Seven quantum particles joined as a network of 14 bonds: bounds from springs

Seven distinguishable particles of mass 1 move in the three-dimensional continuum at zero total momentum. They are bonded along 12, 13, 14, 15, 16, 23, 24, 25, 26, 34, 36, 45, 57, 67, and H = Σpᵢ²/2mᵢ + Σ_bonds v(r), with ħ = 1. Bound the ground-state energy E for v = −1/r and v = r.

Bounds are rounded outwards (lower ones down, upper ones up), and the constants in their formulas in the safe direction. Percentages come from the printed numbers.

If the kinetic energy is at least Σap², with each p conjugate to its bond, then E is at least the sum of the lowest levels e(a) of ap² + v. The naive split divides each particle's 1/2m equally among its bonds. Any springs kr²/2 on the bonds give a split that wastes nothing: if their ground state has ⟨r²⟩ = (3/2)D on a bond, then a = kD²/2 and p = Σₗ⟨rₗ·r⟩pₗ/⟨r²⟩ (optimized Hall–Post). In the tables D, a and e are rounded down in turn, and sums count each bond of a row. For k = 1 the normal modes' z = ω² solve (z − 6)(z² − 9z + 19)(z³ − 13z² + 51z − 56) = 0, and are 1.84, 3.38, 4.77, 5.62, 6, 6.39, so Σω = ΣD ≈ 12.73.
bonds | naive a | D | a
12 | 1/10 + 1/10 = 1/5 | 0.816496 | 0.333332
13, 14, 23, 24 | 1/10 + 1/8 = 9/40 | 0.862986 | 0.372372
15, 16, 25, 26 | 1/10 + 1/8 = 9/40 | 0.882518 | 0.389419
34 | 1/8 + 1/8 = 1/4 | 0.911165 | 0.415110
36, 45 | 1/8 + 1/8 = 1/4 | 0.918653 | 0.421961
57, 67 | 1/8 + 1/4 = 3/8 | 1.089728 | 0.593753

For v = −1/r, scaling gives e(a) = −0.25/a. The best springs obey k ∝ 1/D^(3/2), solved by iteration (0.06 s) and rounded.
bond | naive e | e at k = 1 | tuned k | D | a | e
12 | −1.2500 | −0.7501 | 1 | 0.8622 | 0.3716 | −0.6728
13 (×4) | −1.1112 | −0.6714 | 0.89 | 0.9315 | 0.3861 | −0.6476
15 (×4) | −1.1112 | −0.6420 | 0.8 | 1.0012 | 0.4009 | −0.6236
34 | −1.0000 | −0.6023 | 0.8 | 1.0026 | 0.4020 | −0.6219
36 (×2) | −1.0000 | −0.5925 | 0.74 | 1.0527 | 0.4100 | −0.6098
57 (×2) | −0.6667 | −0.4211 | 0.38 | 1.6459 | 0.5147 | −0.4858
Summing over bonds gives E ≥ −14.4730 (naive), −8.6332 (k = 1) and −8.5707 (tuned k). Parabolas α + 0.213 kr²/2 that touch v lie above it, so envelope theory gives Σα + (3/2)Σω ≤ −11.4187 + 16.4909 × √0.213, and E ≤ −3.8078. A Gaussian with variances sD has ⟨H⟩ ≤ 4.1228/s − 10.951/√s, so E ≤ −7.2720 at s = 0.567. Write it as exp(−ρ²/4s). Any function of this hyperradius ρ sees at most −0.91618∇² − 44.493/ρ in 18 dimensions, the operator that reproduces those terms, so E ≤ −7.4766.
Thus −8.5707 ≤ E ≤ −7.4766. Relative to the best upper bound, the three splits fall short by 94%, 15% and 15%, and the envelope misses by 49%. Tuning the springs closes 5% of the gap left at k = 1.

For v = r, scaling gives e(a) ≥ 2.3381 a^(1/3). The best springs obey k ∝ 1/√D, solved by iteration (0.07 s) and rounded.
bond | naive e | e at k = 1 | tuned k | D | a | e
12 | 1.367 | 1.62114 | 1 | 0.826192 | 0.341296 | 1.63395
13 (×4) | 1.422 | 1.68211 | 0.97 | 0.879428 | 0.375095 | 1.68620
15 (×4) | 1.422 | 1.70740 | 0.96 | 0.905408 | 0.393486 | 1.71332
34 | 1.472 | 1.74415 | 0.94 | 0.934511 | 0.410456 | 1.73760
36 (×2) | 1.472 | 1.75369 | 0.93 | 0.947554 | 0.417504 | 1.74749
57 (×2) | 1.686 | 1.96516 | 0.84 | 1.174291 | 0.579162 | 1.94893
Summing over bonds gives E ≥ 20.531 (naive), 24.36103 (k = 1) and 24.36247 (tuned k). Parabolas α + 0.865 kr²/2 that touch v lie above it, so envelope theory gives Σα + (3/2)Σω ≤ 8.605 + 18.494 × √0.865, and E ≤ 25.806. A Gaussian with variances sD has ⟨H⟩ ≤ 4.6234/s + 21.618 √s, so E ≤ 24.433 at s = 0.568. Functions of its hyperradius see at most −1.0275∇² + 5.1667 ρ in 18 dimensions, so E ≤ 24.418.
Thus 24.36247 ≤ E ≤ 24.418. Relative to the best upper bound, the three splits fall short by 16%, 0.23% and 0.23%, and the envelope misses by 5.7%. Tuning the springs closes 3% of the gap left at k = 1.